The saturation field of the spin-(1, 5/2) XX chain with biquadratic exchange

Each cell n ∈ ℤ has spins aₙ and bₙ of lengths 1 and 5/2 (ħ = 1), and

H = H₀ − h Sᶻ_total, with H₀ = Σₙ [aˣₙbˣₙ + aʸₙbʸₙ + bˣₙaˣₙ₊₁ + bʸₙaʸₙ₊₁ − 0.1 [(aₙ·bₙ)² + (bₙ·aₙ₊₁)²]].

Bracket h_sat, the least h at which the polarized state is a ground state.

Bounds and percentage ranges are rounded outwards (lower ends down, upper ends up), but values after ≈ are rounded to the nearest. Excesses come from the printed numbers.

The polarized state has ⟨H₀⟩ = −1.25 per cell. A magnon (one spin lowered by a step) of momentum k costs an eigenvalue of h + T, where the Hermitian matrix T has

T_aa = 0.75, T_bb = 0.3, T_ab = 0.425√10 (1 + e^(−ik)).

With u = cos k, det(h + T) = h² + 1.05h − 3.6125u − 3.3875. This is h² + 1.05h − 7 at k = 0 and (h + 0.3)(h + 0.75) at k = π. Over all k, the largest root in h occurs at k = 0. Below it a magnon lowers the energy, so h_sat ≥ h₁ ≈ 2.17234.

N magnons that change H₀ by E prove h_sat ≥ −E/N. A site named twice is lowered twice. On Bloch sums of the magnon pairs a₁a₁, a₁b₁, b₁b₁ and b₁a₂ with momentum 0, H₀ changes by [[−0.5, 0.625√10, −0.2√10, 0.625√10], [0.625√10, 0.5, 1.9, 0], [−0.2√10, 1.9, 0.4, 1.9], [0.625√10, 0, 1.9, 0.5]], with lowest level at most −4.0455, so h_sat ≥ 2.0227, not yet above h₁. Each row below limits the span from the first magnon to the last, in sites ordered a₁, b₁, a₂, …, which cramps the larger N.

N | greatest span | states | momentum | mean span | h_sat ≥ | above h₁?
2 | 48 | 98 | 0 | 1.1 | 2.4351 | yes
3 | 24 | 649 | 0 | 3.3 | 2.4370 | yes
4 | 12 | 885 | 0 | 5.0 | 2.4621 | yes
5 | 8 | 873 | 0 | 5.2 | 2.4392 | yes
6 | 6 | 674 | 0 | 4.7 | 2.3020 | yes

A matrix-product state of bond dimension 16 has ⟨H₀⟩ ≤ −4.15003 and ⟨Sᶻ⟩ ≥ 2.35050 per cell, which gives h_sat ≥ (−1.25 + 4.15003)/(3.5 − 2.35050) ≥ 2.5228.

From above, H is the sum of the translates of

K = aˣ₂bˣ₂ + aʸ₂bʸ₂ + bˣ₁aˣ₂ + bʸ₁aʸ₂ − (1/10) [(a₂·b₂)² + (b₁·a₂)²] − h[aᶻ₂ + (1/2) (bᶻ₁ + bᶻ₂)],

whose polarized state lies below all its states with 1, 2, 3 and 4 magnons beyond h ≈ 2.172, 2.707, 2.565 and 2.325 respectively (no larger number needs more than the highest of these), so h_sat ≤ 2.707. Longer runs of sites, and added terms that cancel between translates, give these upper bounds:

best cluster tried of each length | equal shares | best terms added | excess over 2.5228 | time
b₁a₂b₂ | 2.707 | 2.707 | 7.3% | 0.1 s
a₁…b₂ | 3.315 | 2.599 | 3.0% | 0.3 s
a₁…a₃ | 2.798 | 2.561 | 1.5% | 2 s

So 2.5228 ≤ h_sat ≤ 2.561, which exceeds h₁ by 16.1 to 17.9%. The lower bound comes from the matrix-product state, and the upper from the row a₁…a₃, by separate certificates that are not printed.

With coupling g on (aₙ·bₙ)² + (bₙ·aₙ₊₁)², and 2, 3 and 4 magnons kept within spans of only 32, 16 and 10 sites, which can understate or hide their binding:

g | h₁ | reached at | from 2 to 4 magnons | best upper bound on a₁…a₃
−0.05 | 2.6648 | k = 0 | 2.6667 (N = 2) | 2.6916
−0.15 | 1.6864 | k = 0 | 2.4458 (N = 4) | 2.6042
−0.2 | (−21 + √2041)/20 ≈ 1.2089 | k = 0 | 2.5163 (N = 4) | 2.6867
−0.3 | (−63 + √5569)/40 ≈ 0.2906 | k = 0 | 2.8007 (N = 2) | 2.9442